Raising a lower bound a few operators at a time: 6 electrons in 6 orbitals of the cation [C+]1=NO1

The cation CNO⁺ (SMILES [C+]1=NO1). Bond lengths in Å: N–O 1.22. We keep 6 electrons in 6 localized RHF/6-31G* orbitals, and freeze the other 14. Filled in the mean field: 1 = sp(N), 2 = π(N–O), 3 = sp(C). Empty: 4 = π*(N–O), 5 = p(C), 6 = outer sp(N). Outer orbitals lie beyond the valence shells.

Let a_p and b_p remove an up and a down electron from orbital p, and E_pq = a_p†a_q + b_p†b_q. Then H = Σ h_pq E_pq + ½ Σ (pq|rs) (E_pq E_rs − δ_qr E_ps) is defined by these rounded integrals, with h_pq = h_qp and (pq|rs) = (qp|rs) = (rs|pq). Any others are set to zero. That can drop small repulsion integrals, apart from their mean field, which we add to h. With that and the rounding, this H is only a model of the active space. Energies are in millihartree.
h11 = −3243, h22 = −3157, h33 = −2734, h44 = −2919, h55 = −2595, h66 = −1621, h13 = 6, h16 = 325, h24 = −144, h25 = 3, h36 = 56, h45 = 9
(11|11) = 809, (11|22) = 409, (11|33) = 257, (11|44) = 613, (11|55) = 299, (11|66) = 609, (22|22) = 601, (22|33) = 332, (22|44) = 523, (22|55) = 417, (22|66) = 349, (33|33) = 667, (33|44) = 292, (33|55) = 560, (33|66) = 247, (44|44) = 637, (44|55) = 358, (44|66) = 481, (55|55) = 584, (55|66) = 277, (66|66) = 509
(12|12) = 19, (14|14) = 88, (15|15) = 4, (16|16) = 123, (23|23) = 8, (24|24) = 138, (25|25) = 65, (26|26) = 6, (35|35) = 98, (36|36) = 6, (45|45) = 24, (46|46) = 23, (56|56) = 3
(11|16) = −194, (11|24) = 141, (11|25) = −35, (11|45) = −43, (22|16) = −51, (22|24) = −75, (22|25) = −76, (22|36) = −8, (22|45) = 41, (33|13) = −5, (33|16) = −15, (33|24) = −11, (33|25) = 81, (33|36) = −41, (33|45) = −19, (44|16) = −131, (44|24) = 70, (44|25) = −61, (44|36) = −4, (44|45) = −10, (55|13) = −5, (55|16) = −22, (55|24) = −29, (55|25) = 64, (55|36) = −33, (55|45) = −6, (66|16) = −110, (66|24) = 92, (66|25) = −23, (66|45) = −27
(12|14) = 39, (12|15) = −7, (12|46) = −10, (12|56) = 3, (13|24) = −3, (13|25) = −3, (14|15) = −16, (14|26) = −7, (14|34) = −3, (14|35) = 9, (14|46) = −23, (14|56) = 5, (15|35) = −5, (15|46) = 4, (16|24) = −52, (16|25) = 10, (16|45) = 19, (23|35) = 26, (23|56) = −3, (24|25) = 35, (24|45) = −51, (25|36) = −8, (25|45) = −25, (26|46) = 10, (34|35) = −8, (35|46) = 3, (35|56) = −10, (46|56) = −4

E₀ is the lowest energy of this finite-basis H for 6 electrons with total spin 0. ⟨H⟩ is linear in the moments γ_pq = ⟨E_pq⟩ and Γ(pq|rs) = ⟨E_pq E_rs⟩ − δ_qr γ_ps, the spin-free one- and two-electron reduced density matrices (RDMs). As H is real, we can take the state to be real, with γ_pq = γ_qp and Γ(pq|rs) = Γ(rs|pq) = Γ(qp|sr). Minimizing ⟨H⟩ over all values of the moments that meet a chosen set of necessary conditions is a semidefinite program, and gives a lower bound (the variational 2-RDM method, or bootstrap).

Our operators are the excitations E_pq, the triplet excitations M_pq = √6 b_p†a_q, the singlet pairs S_pq = b_q a_p + b_p a_q, the triplet pairs T_pq = √6 a_q a_p, the hole pairs S† and T†, and c_p = √2 a_p and c†. The square roots only clear fractions. Averaging a state over all directions of its spin leaves γ and Γ unchanged, so we always do so, for trial states too. Then γ and Γ determine the averages of our operators' products. Normal ordering gives
⟨E_pq†E_rs⟩ = δ_pr γ_qs + Γ(qp|rs)
⟨M_pq†M_rs⟩ = 3δ_pr γ_qs − Γ(qp|rs) − 2Γ(qs|rp)
⟨S_pq†S_rs⟩ = Γ(pr|qs) + Γ(ps|qr)
⟨T_pq†T_rs⟩ = Γ(pr|qs) − Γ(ps|qr)
For holes, add 2δ_pq w_rs + 2δ_rs w_pq − δ_ps w_rq − δ_rq w_ps to each Γ(pq|rs), where w = δ − γ.

The N-representability conditions that we impose are:
- Sum rules, two for the number of electrons and one for the total spin: Σ γ_pp = 6, Σ_r Γ(pq|rr) = 5γ_pq and Σ_r Γ(pr|rq) = −γ_pq.
- Box bounds: 0 ≤ γ_pp ≤ 2, 0 ≤ Γ(pp|qq) ≤ 4, and any other γ is within ±1 and Γ within ±2.
- ⟨A†A⟩ ≥ 0 for each single operator A above.
- The square O†O has ⟨O†O⟩ ≥ 0 for every real combination O of the operators in a chosen basis, so that their moment matrix ⟨A†B⟩ is positive semidefinite. It has a block for each type of operator, and the constant 1 counts as type E. Complete blocks give the P (S, T), Q (S†, T†) and G (E, M) conditions.

This H is small enough to diagonalize, so we do that first. To make a trial state, we take the main kets of the exact lowest state, and optimize and round their amplitudes. This trial state, which we don't normalize, gives an upper bound. In its kets, pq creates the singlet pair a_p†b_q† + a_q†b_p†, and pp creates a_p†b_p†.
ψ = 200|11 22 33⟩ − 32|11 22 55⟩ − 28|11 33 44⟩ − 19|22 33 44⟩ − 10|11 33 45⟩ − 9|11 33 55⟩ − 9|22 33 66⟩ + 5|11 24 33⟩ + 5|11 44 55⟩ + 5|16 24 33⟩ + 3|22 33 45⟩ + 3|22 44 55⟩ + 2|11 22 45⟩ − 2|11 24 55⟩ + 2|11 25 44⟩ − 2|14 22 35⟩ − 2|16 33 44⟩ + 2|33 44 66⟩ + |14 26 33⟩ − |16 25 33⟩
Its energy is U ≈ −12313.607, and its correlation energy, counted from its first ket, is 61. The orbitals hold 1.98, 1.94, 1.95, 0.07, 0.06 and 0.01 electrons, each rounded separately. By the gap we mean U minus the lower bound, and by a gain or loss a rise or fall of the lower bound. We also solve with complete blocks beforehand, and use that bound and E₀ to judge our progress and decide when to stop.

We start from the 111 operators that come nearest to annihilating ψ, and add 6 by a quick search that, after each solve, takes the candidate with the highest estimated gain per operator. That gives this basis:
Block E: all but the constant, E11, E22, E33, E43, E51, E62 and E63
Block M: all but M41, M42, M43, M51, M52, M53, M61, M62 and M63
Block S: all but S11, S12, S13, S22, S23 and S33
Block S†: all but S45†, S46†, S55†, S56† and S66†
Block T: all but T12, T13 and T23
Block T†: all but T45†, T46† and T56†
Block c: c4, c5, c6
Block c†: c1†, c2†, c3†
The bound is then −12514.6.

At each step we look for single operators or small groups that would rule out the current minimizer, and shortlist them, mainly by cheap estimates that use ψ. We try each candidate by solving again, and keep the one that raises the bound most per operator. Those that we show or work through are picked afterwards: the winner, and a sample that favours large gains and violations. Choices are made before rounding, and ties or very near ties are broken arbitrarily. Gains, losses and computed bounds follow from the rounded gaps, so a very small gain or loss shows as zero. Moments, matrix entries, weights and other diagnostics are each rounded from unrounded values, so they can disagree in the last digits, or show as zero when small. Numbers are computed in floating point unless they are called proved. Proved bounds are rounded outwards, and the windows between them come from the printed numbers, as do percentages. By the minimizer we mean the optimal moments, taken near their analytic centre if they aren't unique.

The dual solution is a certificate: it writes ⟨H⟩ as the bound plus nonnegative terms, such as weighted squares. A term's slack is its value in ψ, so the slacks add up to the gap and show where the bound, or ψ, falls short. In a tight certificate, an operator's square can therefore have a large weight only if the operator nearly annihilates ψ. A certificate's split into squares isn't unique, so squares that we quote in different places can come from different splits. If a square averages to −v at the minimizer, forcing it up to zero should raise the bound by about kv²/2, where k is its stiffness. A new operator often gains more than that, since it allows other squares too. One extra solve gives the stiffness of every square: 1/k = gᵀ(∇²Φ)⁻¹g, where g is the gradient of that average with respect to the independent moments, and Φ = −μ Σ log det is the interior-point solver's barrier, summed over the blocks and scalar inequalities, at the central path's point with μ = gap/200.

Step 1. The gap is 201.0. We try 24 candidates, and show 10.
Terms with most slack, taking at most one from each block: the square of E35 + 0.98 E53 − 0.17 E34 − 0.15 E15 + … with weight 50 has 65.
The off-diagonal moments that lower the minimizer's energy most, relative to ψ, are Γ(24|42) = −0.74 (−0.02 in ψ; coefficient 138 in ⟨H⟩, counting every term with this moment), Γ(35|35) = −1.06 (−0.31 in ψ; coefficient 98 in ⟨H⟩), Γ(11|24) = −0.15 (0.08 in ψ; coefficient 282 in ⟨H⟩) and Γ(25|52) = −0.81 (−0.05 in ψ; coefficient 65 in ⟨H⟩).
add | lowest eigenvector of the enlarged matrix | eigenvalue −v | eigenvector's square in ψ | k | kv²/2 | gain
E63 | 0.8 E36 + 0.6 E63 − 0.06 E25 − 0.05 E52 + … | −1.6 | 0.75 | 39 | 50 | 12.5
M51 | 0.7 M15 − 0.7 M51 − 0.08 M14 − 0.04 M34 + … | −5.7 | 2.7 | 2.0 | 32 | 8.0
M53 | 0.6 M53 − 0.6 M35 − 0.4 M23 − 0.3 M34 + … | −0.93 | 1.7 | 5.7 | 2.5 | 6.7
M62 | 0.8 M26 − 0.5 M62 − 0.03 M14 − 0.03 M35 + … | −3.9 | 1.8 | 5.0 | 38 | 11.3
M63 | 0.8 M36 − 0.6 M63 + 0.07 M13 − 0.05 M31 + … | −4.6 | 2.2 | 4.5 | 48 | 12.5
S33 | 0.7 S33 + 0.6 S66 + 0.3 S55 + 0.04 S45 + … | −4.5 | 1.7 | 12 | 122 | 75.6
S45† | 0.6 S11† − 0.4 S45† + 0.4 S24† − 0.3 S33† + … | −0.36 | 0.34 | 60 | 3.9 | 13.6
S55† | 0.7 S55† + 0.6 S11† + 0.3 S33† − 0.03 S16† + … | −4.4 | 1.6 | 5.7 | 55 | 89.1
S66† | 0.6 S66† + 0.6 S33† + 0.6 S22† + 0.07 S11† + … | −4.1 | 1.4 | 11 | 92 | 31.4
T13 | 0.8 T36 − 0.4 T16 − 0.4 T13 + 0.1 T45 + … | −0.15 | 0.91 | 20 | 0.2 | 0.9
We keep S55†, which puts a singlet pair into p(C). To see why S33† and S55† go together, note that S33†|11 22 55⟩ = S55†|11 22 33⟩. These kets have amplitudes −32 and 200 in ψ, so they cancel in S33† + 0.16 S55†. Its square averages to 0.0022 in ψ, against 0.10 for S33† alone. The new certificate has S55† in the square of S33† + 0.29 S55† + 0.19 S22† + 0.12 S25† + …, with weight 77, and its cross terms with S55† supply 87 of the coefficient 98 of Γ(35|35) in ⟨H⟩.

Step 2. The gap is 111.9. We try 24 candidates.
Slack in each block or other part of the certificate, leaving out any that rounds to zero: box bounds 24, E 61, M 8, S 1, S† 15, T 1, T† 2.
Terms with most slack: the square of E16 + 0.53 E25 − 0.5 E44 + 0.47 E55 + … with weight 148 has 20; 6.0(2 + Γ(36|36)) has 12; 6.0(2 + Γ(26|26)) has 12.
Off the diagonal, the energy is lowered most by Γ(24|42) = −0.60 (−0.02 in ψ; coefficient 138 in ⟨H⟩), Γ(11|24) = −0.09 (0.08 in ψ; coefficient 282 in ⟨H⟩), Γ(25|33) = −0.26 (0.00 in ψ; coefficient 162 in ⟨H⟩) and Γ(25|52) = −0.61 (−0.05 in ψ; coefficient 65 in ⟨H⟩).
As a check, we then solve for each operator not yet in block E, with these gains: the constant → 0.7; E11 → 7.7; E22 → 0.4; E33 → 18.1; E43 → 0.8; E51 → 1.4; E62 → 11.4; E63 → 12.8.
And for each not yet in block M: M41 → 2.8; M42 → 0.7; M43 → 0.3; M51 → 0.1; M52 → 0.3; M53 → 4.4; M61 → 4.6; M62 → 11.4; M63 → 12.1.
And for each not yet in block S: S11 → 5.6; S12 → 0.6; S13 → 0.4; S22 → 11.8; S23 → 0.4; S33 → 12.5.
And for each not yet in block S†: S45† → 12.5; S46† → 2.3; S56† → 0.5; S66† → 31.6.
And for each not yet in block T: T12 → 0.0; T13 → 0.2; T23 → 0.3.
And for each not yet in block T†: T45† → 0.0; T46† → 0.0; T56† → 0.1.
The best of these is also the best of our candidates. We keep S66†, which puts a singlet pair into outer sp(N).

Step 3. The gap is 80.3. We try 26 candidates, and show 8.
The minimizer has Γ(11|55) = 1.53 (0.12 in ψ) and Γ(33|44) = 1.41 (0.13 in ψ). For A = M15, B = M43 and C = M35,
⟨A†A⟩ = 3γ55 − 2Γ(11|55) − Γ(15|51) = 0.04
⟨A†B⟩ = −2Γ(14|35) − Γ(15|34) = 0.49, ⟨B†B⟩ = 3γ33 − 2Γ(33|44) − Γ(34|43) = 1.04
⟨A†C⟩ = −2Γ(13|55) − Γ(15|53) = 0.04, ⟨B†C⟩ = −3Γ(34|35) = −1.21, ⟨C†C⟩ = 3γ55 − 2Γ(33|55) − Γ(35|53) = 2.35
So O = A − 0.7B − 0.3C has ⟨O†O⟩ = −0.46, against 2.7 in ψ.
Adding M43 would give the enlarged matrix the lowest eigenvalue −0.32, whose eigenvector's square has stiffness 0.28, which suggests a gain of less than 0.1. It gains 0.2.
Other candidates:
add | eigenvector | −v | in ψ | k | kv²/2 | gain
E11 | 0.7 E55 − 0.4 E11 − 0.4 E44 + 0.2 E25 + … | −0.41 | 0.82 | 77 | 6.5 | 7.7
E11, E33 | 0.5 E33 + 0.5 E55 − 0.5 E44 − 0.5 E11 + … | −1.3 | 0.08 | 99 | 84 | 55.2
E33 | 0.7 E44 − 0.5 E33 − 0.4 E55 − 0.3 E25 + … | −0.66 | 1.1 | 61 | 13 | 16.2
M41 | 0.8 M15 + 0.4 M26 + 0.2 M41 + 0.2 M23 + … | −0.23 | 0.30 | 50 | 1.3 | 3.2
S11 | 0.7 S66 − 0.5 S16 + 0.3 S11 + 0.3 S44 + … | −0.16 | 0.26 | 170 | 2.2 | 3.7
S12 | 0.8 S46 − 0.4 S14 − 0.2 S56 − 0.2 S12 + … | −0.060 | 0.085 | 17 | <0.1 | 0.8
S33 | 0.6 S33 − 0.4 S45 + 0.4 S55 + 0.3 S66 + … | −0.17 | 1.0 | 34 | 0.5 | 0.8
We keep E11 and E33. Note that E33|11 22 33⟩ = E11|11 22 33⟩. So this ket of ψ is annihilated by E33 − E11. Its square averages to 0.15 in ψ, against 3.9 for E33 alone. The new certificate has E11 in the square of E55 + 0.83 E16 + 0.79 E25 + 0.74 E33 − 0.71 E11 + …, with weight 79.

Step 4. The gap is 25.11. We try 24 candidates, and show 11.
Terms with most slack: the square of E25 + 0.6 E55 − 0.45 E44 + 0.4 E33 + … with weight 105 has 6; the square of S22† − 0.58 S24† − 0.42 S25† + 0.15 S44† + … with weight 85 has 2.8.
(a) The minimizer has Γ(34|35) = 0.25 (0.02 in ψ; coefficient −16 in ⟨H⟩) and Γ(14|15) = 0.23 (0.03 in ψ; coefficient −32 in ⟨H⟩). For A = S11†, B = S33†, C = S22† and D = S45†,
⟨A†A⟩ = 4 − 4γ11 + 2Γ(11|11) = 0.05
⟨A†B⟩ = 2Γ(13|13) = 0.00, ⟨B†B⟩ = 4 − 4γ33 + 2Γ(33|33) = 0.11
⟨A†C⟩ = 2Γ(12|12) = 0.06, ⟨B†C⟩ = 2Γ(23|23) = 0.05, ⟨C†C⟩ = 4 − 4γ22 + 2Γ(22|22) = 0.16
⟨A†D⟩ = 2Γ(14|15) = 0.46, ⟨B†D⟩ = 2Γ(34|35) = 0.51, ⟨C†D⟩ = 2Γ(24|25) = −0.37, ⟨D†D⟩ = 2 − γ44 − γ55 + Γ(44|55) + Γ(45|54) = 1.87
So O = A + 0.9B − 0.8C − 0.6D has ⟨O†O⟩ = −0.71, against 0.48 in ψ.
Adding S45† would give eigenvalue −0.28 and stiffness 14, so we expect 0.55. It gains 7.76.
(b) The minimizer has Γ(14|26) = 0.06 (−0.03 in ψ; coefficient −14 in ⟨H⟩) and Γ(24|24) = −0.33 (−0.27 in ψ; coefficient 138 in ⟨H⟩). For A = M16, B = M24 and C = M42,
⟨A†A⟩ = 3γ66 − 2Γ(11|66) − Γ(16|61) = 0.013
⟨A†B⟩ = −2Γ(12|46) − Γ(16|42) = −0.018, ⟨B†B⟩ = 3γ44 − 2Γ(22|44) − Γ(24|42) = 0.202
⟨A†C⟩ = −2Γ(14|26) − Γ(16|24) = −0.232, ⟨B†C⟩ = −3Γ(24|24) = 0.99, ⟨C†C⟩ = 3γ22 − 2Γ(22|44) − Γ(24|42) = 5.60
So O = A − 0.6B + 0.15C has ⟨O†O⟩ = −0.014, against 0.040 in ψ.
Adding M42 would give eigenvalue −0.030 and stiffness 2.1, so we expect less than 0.01. It gains 0.24.
Gains from other candidates: E22 → 3.59; M41 → 1.38; M51 → 0.18; M53 → 1.25; M61 → 0.92; S11 → 2.63; S22 → 1.66; S33 → 1.85; S46† → 0.56.
We keep S45†, which puts a singlet pair into π*(N–O) and p(C).

Step 5. The gap is 17.35. We try 26 candidates.
Slack by part: E 10.6, M 1.3, S 0.9, S† 3.3, T 0.6, T† 0.7.
Terms with most slack: the square of E25 + 0.88 E55 + 0.62 E33 − 0.62 E11 + … with weight 88 has 4.5; the square of S22† + 0.53 S11† + 0.33 S33† − 0.3 S24† + … with weight 93 has 1.7.
Off the diagonal, the energy is lowered most by Γ(24|24) = −0.32 (−0.27 in ψ; coefficient 138 in ⟨H⟩), γ24 = 0.065 (0.042 in ψ; coefficient −288 in ⟨H⟩), Γ(16|16) = −0.14 (−0.09 in ψ; coefficient 123 in ⟨H⟩) and Γ(25|25) = −0.17 (−0.08 in ψ; coefficient 65 in ⟨H⟩).
As a check, we then solve for each operator not yet in block E, with these gains: the constant → 2.59; E22 → 2.59; E43 → 0.06; E51 → 0.02; E62 → 0.07; E63 → 0.82.
And for each not yet in block M: M41 → 0.30; M42 → 0.22; M43 → 0.00; M51 → 0.00; M52 → 0.01; M53 → 0.30; M61 → 0.51; M62 → 0.00; M63 → 0.02.
And for each not yet in block S: S11 → 1.46; S12 → 0.13; S13 → 0.04; S22 → 1.24; S23 → 0.01; S33 → 0.24.
And for each not yet in block S†: S46† → 0.52; S56† → 0.04.
And for each not yet in block T: T12 → 0.01; T13 → 0.02; T23 → 0.00.
And for each not yet in block T†: T45† → 0.00; T46† → 0.01; T56† → 0.00.
The best of these is also the best of our candidates. We keep the constant.

Step 6. The gap is 14.76. We try 27 candidates, and show 8.
(a) The minimizer has Γ(25|36) = 0.16 (0.00 in ψ; coefficient −16 in ⟨H⟩). For A = M26, B = M35 and C = M53,
⟨A†A⟩ = 3γ66 − 2Γ(22|66) − Γ(26|62) = 0.005
⟨A†B⟩ = −2Γ(23|56) − Γ(26|53) = −0.008, ⟨B†B⟩ = 3γ55 − 2Γ(33|55) − Γ(35|53) = 0.18
⟨A†C⟩ = −2Γ(25|36) − Γ(26|35) = −0.27, ⟨B†C⟩ = −3Γ(35|35) = 0.98, ⟨C†C⟩ = 3γ33 − 2Γ(33|55) − Γ(35|53) = 5.77
So O = A − 0.8B + 0.2C has ⟨O†O⟩ = −0.058, against 0.037 in ψ.
Adding M53 would give eigenvalue −0.039 and stiffness 300, so we expect 0.23. It gains 0.59.
(b) The minimizer has Γ(16|16) = −0.134 (−0.09 in ψ; coefficient 123 in ⟨H⟩), Γ(66|66) = 0.000 (0.004 in ψ) and Γ(11|11) = 1.96. For O = S66 + 0.07 S11,
⟨O†O⟩ = 2Γ(66|66) + 0.0098Γ(11|11) + 0.28Γ(16|16) = 0.0000 + 0.0192 − 0.0375 = −0.0183, against 0.0030 in ψ.
Adding S11 would give eigenvalue −0.032 and stiffness 1700, so we expect 0.87. It gains 1.42.
(c) The minimizer has Γ(14|26) = 0.07 (−0.03 in ψ; coefficient −14 in ⟨H⟩) and Γ(22|66) = 0.018 (0.010 in ψ). For A = M26, B = M14 and C = M41,
⟨A†A⟩ = 3γ66 − 2Γ(22|66) − Γ(26|62) = 0.005
⟨A†B⟩ = −2Γ(12|64) − Γ(14|62) = −0.004, ⟨B†B⟩ = 3γ44 − 2Γ(11|44) − Γ(14|41) = 0.09
⟨A†C⟩ = −Γ(14|26) − 2Γ(16|24) = −0.29, ⟨B†C⟩ = −3Γ(14|14) = 0.55, ⟨C†C⟩ = 3γ11 − 2Γ(11|44) − Γ(14|41) = 5.74
So O = A − 0.4B + 0.1C has ⟨O†O⟩ = −0.022, against 0.011 in ψ.
Adding M41 would give eigenvalue −0.022 and stiffness 1000, so we expect 0.24. It gains 0.41.
Gains from other candidates: E63 → 0.69; M42 → 0.33; S22 → 0.06; S46† → 0.32; S56† → 0.04.
We keep S11, which takes a singlet pair from sp(N). Note that S66|22 33 66⟩ = S11|11 22 33⟩. These kets have amplitudes −9 and 200 in ψ, so they cancel in S66 + 0.045 S11. Its square averages to 0.00032 in ψ, against 0.0079 for S66 alone. The new certificate has S11 in the square of S66 + 0.16 S44 − 0.13 S45 + 0.07 S11 + …, with weight 74, and its cross terms with S11 supply 22 of the coefficient 123 of Γ(16|16) in ⟨H⟩.

Step 7. The gap is 13.34. We try 25 candidates, and show 11.
(a) The minimizer has Γ(14|26) = 0.06 (−0.03 in ψ; coefficient −14 in ⟨H⟩) and Γ(24|24) = −0.302 (−0.270 in ψ; coefficient 138 in ⟨H⟩). For A = M16, B = M24 and C = M42,
⟨A†A⟩ = 3γ66 − 2Γ(11|66) − Γ(16|61) = 0.0235
⟨A†B⟩ = −2Γ(12|46) − Γ(16|42) = −0.0098, ⟨B†B⟩ = 3γ44 − 2Γ(22|44) − Γ(24|42) = 0.176
⟨A†C⟩ = −2Γ(14|26) − Γ(16|24) = −0.224, ⟨B†C⟩ = −3Γ(24|24) = 0.907, ⟨C†C⟩ = 3γ22 − 2Γ(22|44) − Γ(24|42) = 5.71
So O = A − 0.7B + 0.15C has ⟨O†O⟩ = −0.0057, against 0.034 in ψ.
Adding M42 would give eigenvalue −0.031 and stiffness 220, so we expect 0.11. It gains 0.23.
(b) The minimizer has Γ(25|36) = 0.15 (0.00 in ψ; coefficient −16 in ⟨H⟩). For A = E36, B = E25, C = E52 and D = E63,
⟨A†A⟩ = γ66 + Γ(36|63) = 0.0127
⟨A†B⟩ = Γ(25|63) = −0.0139, ⟨B†B⟩ = γ55 + Γ(25|52) = 0.0362
⟨A†C⟩ = Γ(25|36) = 0.1525, ⟨B†C⟩ = Γ(25|25) = −0.179, ⟨C†C⟩ = γ22 + Γ(25|52) = 1.889
⟨A†D⟩ = Γ(36|36) = −0.035, ⟨B†D⟩ = Γ(25|36) = 0.153, ⟨C†D⟩ = Γ(25|63) = −0.014, ⟨D†D⟩ = γ33 + Γ(36|63) = 1.94
So O = A − 0.4B − 0.11C + 0.05D has ⟨O†O⟩ = −0.0014, against 0.022 in ψ.
Adding E63 would give eigenvalue −0.0065 and stiffness 6400, so we expect 0.14. It gains 0.69.
Gains from other candidates: E62 → 0.08; M41 → 0.33; M41, M53 and M62 → 0.95; M53 → 0.57; S13 → 0.03; S22 → 0.19; S23 → 0.00; S46† → 0.23; T46† → 0.01.
We keep E63, which moves an electron from sp(C) to outer sp(N).

Step 8. The gap is 12.65. We try 25 candidates, and show 9.
Slack by part: E 7.6, M 1.0, S 0.7, S† 2.6, T 0.2, T† 0.6.
Terms with most slack: the square of E55 + 0.9 E33 + 0.65 E16 − 0.73 + … with weight 108 has 3.3; the square of S22† + 0.26 S11† + 0.22 S33† + 0.18 S44† + … with weight 110 has 1.4.
Off the diagonal, the energy is lowered most by Γ(25|25) = −0.18 (−0.08 in ψ; coefficient 65 in ⟨H⟩), Γ(11|16) = 0.019 (0.005 in ψ; coefficient −388 in ⟨H⟩) and Γ(24|24) = −0.31 (−0.27 in ψ; coefficient 138 in ⟨H⟩).
add | eigenvector | −v | in ψ | k | kv²/2 | gain
M41 | 0.8 M26 − 0.5 M14 − 0.2 M46 + 0.09 M41 + … | −0.020 | 0.0060 | 990 | 0.20 | 0.31
M41, M53, M62 | 0.6 M26 − 0.6 M35 − 0.5 M14 + 0.1 M53 + … | −0.049 | 0.013 | 83 | 0.10 | 0.57
M42 | 0.6 M24 − 0.6 M16 + 0.3 M55 − 0.1 M42 + … | −0.032 | 0.035 | 10 | 0.01 | 0.25
M53 | 0.7 M26 − 0.7 M35 + 0.1 M53 − 0.1 M12 + … | −0.027 | 0.012 | 330 | 0.12 | 0.21
S12 | S46 − 0.2 S14 − 0.2 S56 − 0.08 S12 + … | −0.012 | 0.0071 | 49 | <0.01 | 0.38
S23 | 0.7 S46 − 0.6 S56 − 0.3 S14 + 0.03 S23 + … | −0.0012 | 0.0059 | 16 | <0.01 | 0.00
S46† | 0.9 S12† + 0.2 S15† + 0.2 S14† − 0.08 S46† + … | −0.0086 | 0.010 | 1100 | 0.04 | 0.22
T13 | T16 − 0.2 T36 − 0.1 T24 − 0.016 T13 + … | −0.0013 | 0.0023 | 34000 | 0.03 | 0.11
T45† | 0.7 T24† + 0.5 T13† + 0.4 T25† + 0.024 T45† + … | −0.0014 | 0.0070 | 2500 | <0.01 | 0.02
We keep S12, which takes a singlet pair from sp(N) and π(N–O). Note that S46|16 24 33⟩ = S12|11 22 33⟩ and S46|14 26 33⟩ = S12|11 22 33⟩. In ψ, |16 24 33⟩, |14 26 33⟩ and |11 22 33⟩ have amplitudes 5, 1 and 200, so they cancel in S46 − 0.03 S12. Its square averages to 0.00042 in ψ, against 0.0021 for S46 alone. The new certificate has S12 in the square of S46 − 0.21 S14 + 0.07 S15 − 0.06 S12 + …, with weight 52, and its cross terms with S12 supply −6.5 of the coefficient −14 of Γ(14|26) in ⟨H⟩.

Step 9. The gap is 12.27. We try 23 candidates, and show 9.
(a) The minimizer has Γ(24|24) = −0.306 (−0.27 in ψ; coefficient 138 in ⟨H⟩), Γ(11|11) = 1.97, Γ(12|12) = 0.03, Γ(14|14) = −0.192, Γ(22|22) = 1.92 and Γ(44|44) = 0.058. For O = S44 + 0.16 S22 + 0.1 S11,
⟨O†O⟩ = 2Γ(44|44) + 0.0512Γ(22|22) + 0.02Γ(11|11) + 0.64Γ(24|24) + 0.4Γ(14|14) + 0.064Γ(12|12) = 0.1160 + 0.0983 + 0.0394 − 0.1958 − 0.0768 + 0.0019 = −0.0170, against 0.0067 in ψ.
Adding S22 would give eigenvalue −0.026 and stiffness 630, so we expect 0.21. It gains 0.29.
(b) The minimizer has Γ(15|26) = 0.07 (0.01 in ψ; coefficient 0 in ⟨H⟩) and Γ(26|62) = −0.010 (−0.005 in ψ; coefficient 6 in ⟨H⟩). For A = E26 and B = E51,
⟨A†A⟩ = γ66 + Γ(26|62) = 0.0011
⟨A†B⟩ = Γ(15|26) = 0.071, ⟨B†B⟩ = γ11 + Γ(15|51) = 1.90
So O = A − 0.04B has ⟨O†O⟩ = −0.0015, against 0.0032 in ψ.
Adding E51 would give eigenvalue −0.0052 and stiffness 1600, so we expect 0.02. It gains 0.05.
(c) The minimizer has Γ(25|36) = 0.12 (0.00 in ψ; coefficient −16 in ⟨H⟩). For A = M26, B = M35 and C = M53,
⟨A†A⟩ = 3γ66 − 2Γ(22|66) − Γ(26|62) = 0.010
⟨A†B⟩ = −2Γ(23|56) − Γ(26|53) = −0.006, ⟨B†B⟩ = 3γ55 − 2Γ(33|55) − Γ(35|53) = 0.175
⟨A†C⟩ = −2Γ(25|36) − Γ(26|35) = −0.20, ⟨B†C⟩ = −3Γ(35|35) = 0.98, ⟨C†C⟩ = 3γ33 − 2Γ(33|55) − Γ(35|53) = 5.77
So O = A − 0.9B + 0.2C has ⟨O†O⟩ = −0.039, against 0.025 in ψ.
Adding M53 would give eigenvalue −0.027 and stiffness 350, so we expect 0.13. It gains 0.19.
Gains from other candidates: M42 → 0.12; M52 → 0.01; S33 → 0.20; S56† → 0.00; T13 → 0.08; T46† → 0.00.
We keep S22, which takes a singlet pair from π(N–O). Note that S44|11 33 44⟩ = S22|11 22 33⟩. These kets have amplitudes −28 and 200 in ψ, so they cancel in S44 + 0.14 S22. Its square averages to 0.037 in ψ, against 0.11 for S44 alone. The new certificate has S22 in the square of S44 − 0.47 S16 + 0.45 S66 + 0.17 S22 + …, with weight 15, and its cross terms with S22 supply 4.5 of the coefficient 6 of Γ(26|26) in ⟨H⟩.

Step 10. The gap is 11.98. We try 21 candidates, and show 10.
(a) The minimizer has Γ(22|66) = 0.017 (0.010 in ψ) and Γ(11|44) = 0.112 (0.092 in ψ). For A = M26, B = M14 and C = M41,
⟨A†A⟩ = 3γ66 − 2Γ(22|66) − Γ(26|62) = 0.008
⟨A†B⟩ = −2Γ(12|64) − Γ(14|62) = −0.007, ⟨B†B⟩ = 3γ44 − 2Γ(11|44) − Γ(14|41) = 0.083
⟨A†C⟩ = −Γ(14|26) − 2Γ(16|24) = −0.232, ⟨B†C⟩ = −3Γ(14|14) = 0.58, ⟨C†C⟩ = 3γ11 − 2Γ(11|44) − Γ(14|41) = 5.74
So O = A − 0.5B + 0.1C has ⟨O†O⟩ = −0.011, against 0.0081 in ψ.
Adding M41 would give eigenvalue −0.013 and stiffness 1300, so we expect 0.11. It gains 0.16.
(b) The minimizer has Γ(25|25) = −0.175 (−0.08 in ψ; coefficient 65 in ⟨H⟩), Γ(35|35) = −0.330 (−0.309 in ψ; coefficient 98 in ⟨H⟩), Γ(22|22) = 1.92, Γ(23|23) = 0.03, Γ(33|33) = 1.94 and Γ(55|55) = 0.063. For O = S55 + 0.17 S33 + 0.1 S22,
⟨O†O⟩ = 2Γ(55|55) + 0.0578Γ(33|33) + 0.02Γ(22|22) + 0.68Γ(35|35) + 0.4Γ(25|25) + 0.068Γ(23|23) = 0.1260 + 0.1121 + 0.0384 − 0.2244 − 0.0700 + 0.0020 = −0.0159, against 0.015 in ψ.
Adding S33 would give eigenvalue −0.023 and stiffness 740, so we expect 0.20. It gains 0.42.
Gains from other candidates: E51 → 0.05; M52 → 0.03; M53 → 0.30; M61 → 0.12; S13 → 0.03; S46† → 0.07; T13 → 0.07; T45† → 0.03.
We keep S33, which takes a singlet pair from sp(C). The new certificate has S33 in the square of S55 − 0.38 S36 + 0.3 S25 + 0.18 S33 + …, with weight 34, and its cross terms with S33 supply 24 of the coefficient 98 of Γ(35|35) in ⟨H⟩.

Step 11. The gap is 11.56. We try 21 candidates, and show 9.
(a) The minimizer has γ44 = 0.081 (0.065 in ψ) and Γ(22|55) = 0.04 (0.10 in ψ). For A = T24†, B = T13†, C = T25† and D = T45†,
⟨A†A⟩ = 6 − 3γ22 − 3γ44 + Γ(22|44) − Γ(24|42) = 0.0233
⟨A†B⟩ = Γ(12|34) − Γ(14|32) = −0.0019, ⟨B†B⟩ = 6 − 3γ11 − 3γ33 + Γ(11|33) − Γ(13|31) = 0.012
⟨A†C⟩ = −3γ45 + Γ(22|45) − Γ(24|52) = −0.0377, ⟨B†C⟩ = Γ(12|35) − Γ(15|32) = 0.0028, ⟨C†C⟩ = 6 − 3γ22 − 3γ55 + Γ(22|55) − Γ(25|52) = 0.061
⟨A†D⟩ = 3γ25 + Γ(24|45) − Γ(25|44) = 0.003, ⟨B†D⟩ = Γ(14|35) − Γ(15|34) = −0.227, ⟨C†D⟩ = −3γ24 + Γ(24|55) − Γ(25|54) = −0.177, ⟨D†D⟩ = 6 − 3γ44 − 3γ55 + Γ(44|55) − Γ(45|54) = 5.65
So O = A + 0.7B + 0.7C + 0.05D has ⟨O†O⟩ = −0.0075, against 0.025 in ψ.
Adding T45† would give eigenvalue −0.0037 and stiffness 1900, so we expect 0.01. It gains 0.06.
(b) The minimizer has Γ(25|36) = 0.13 (0.00 in ψ; coefficient −16 in ⟨H⟩). For A = M26, B = M35 and C = M53,
⟨A†A⟩ = 3γ66 − 2Γ(22|66) − Γ(26|62) = 0.008
⟨A†B⟩ = −2Γ(23|56) − Γ(26|53) = −0.003, ⟨B†B⟩ = 3γ55 − 2Γ(33|55) − Γ(35|53) = 0.18
⟨A†C⟩ = −2Γ(25|36) − Γ(26|35) = −0.24, ⟨B†C⟩ = −3Γ(35|35) = 0.99, ⟨C†C⟩ = 3γ33 − 2Γ(33|55) − Γ(35|53) = 5.78
So O = A − 0.8B + 0.2C has ⟨O†O⟩ = −0.054, against 0.037 in ψ.
Adding M53 would give eigenvalue −0.037 and stiffness 410, so we expect 0.28. It gains 0.40.
Gains from other candidates: E43 → 0.06; E51 → 0.06; M41 → 0.18; M42 → 0.07; M61 → 0.11; S13 → 0.06; T46† → 0.02.
We keep M53, which moves an electron from sp(C) to p(C) and flips its spin. The new certificate has M53 in the square of M35 − 0.84 M26 − 0.29 M32 − 0.19 M53 + …, with weight 11, and its cross terms with M53 supply −7.0 of the coefficient −16 of Γ(25|36) in ⟨H⟩.

With 12 operators added, the bound is −12324.77 and the gap is 11.16. We stop here, because little is left to gain in this way.

To judge what completing one block would gain, we can add up kv²/2 over the negative eigenvectors that it would have at the last minimizer:
block | lowest eigenvalue | Σ kv²/2 | gain
E | −0.011 | <0.01 | 0.21
M | −0.039 | 0.03 | 0.88
S | −0.0035 | 0.03 | 0.08
S† | −0.0041 | 0.01 | 0.07
T | −0.00076 | 0.01 | 0.03
T† | −0.0035 | 0.01 | 0.04
Completing every block, which gives all of P, Q and G, would leave a gap of 9.99. Adding the T1 and T2 conditions as well, ⟨O†O + OO†⟩ ≥ 0 for every cubic O, would leave 1.270.

A cheaper search takes the candidate with the highest score per operator at each step, without trying the others. Let −v be the lowest eigenvalue that the candidate's block would have at the minimizer, and s the average in ψ of that eigenvector's square. To offset the factors √6, we divide the violations in blocks M, T and T† by 3 before comparing them. From the same start, each score picks up to 12 operators, and stops sooner if it finds no candidate that fits. These are its picks, and the gap after each:
By the violation v: S33 → 125.4; S55† → 99.4; S22 → 87.8; E33 → 68.4; E11 → 25.77; S45† → 19.61; S11 → 15.21; M53 → 14.65; S66† → 13.03; S12 → 12.44; E22 → 11.43; E51 → 11.36.
By the relative violation v/(v + s): S66† → 169.6; S55† → 80.3; S45† → 68.0; M42 → 66.7; S46† → 65.1; M61 → 62.8; E11 and E33 → 16.17; M53 → 15.60; E22 → 12.93; S11 → 11.82; S33 → 11.64.
By their product v²/(v + s): S33 → 125.4; S55† → 99.4; S22 → 87.8; E11 and E33 → 25.77; S45† → 19.61; S11 → 15.21; S66† → 13.48; M53 → 13.03; S12 → 12.44; E22 → 11.43; E51 → 11.36.
The search above left 11.16 after 12 operators.

The sum-of-squares certificate for the conditions that we chose, rounded to rational numbers and verified in exact arithmetic, proves E₀ ≥ −12324.78. These are some of its main squares:
weight | operator | slack
514 | E16 − 0.15 E11 − 0.13 E24 + 0.15 + … | 1.0
137 | S11† + 0.15 S24† + 0.12 S44† − 0.08 S16† + … | 0.4
125 | E24 + 0.5 E66 + 0.48 E11 − 0.74 + … | 1.1
118 | S22† − 0.29 S24† − 0.15 S25† + 0.14 S44† + … | 0.8
105 | E55 + 0.99 E33 + 0.69 E25 − 1.77 + … | 1.7
61 | S33† + 0.18 S25† + 0.17 S55† − 0.03 S13† + … | 0.1
Since E16 takes an electron from the nearly empty outer sp(N), it nearly annihilates ψ, and its square averages to only 0.0083 there.

With the trial state, we have proved −12324.78 ≤ E₀ ≤ −12313.60, a window of 11.18, or 18% of ψ's correlation energy. Our earlier diagonalization gave E₀ ≈ −12314.79, so the lower bound is off by 9.99 and the upper by 1.19.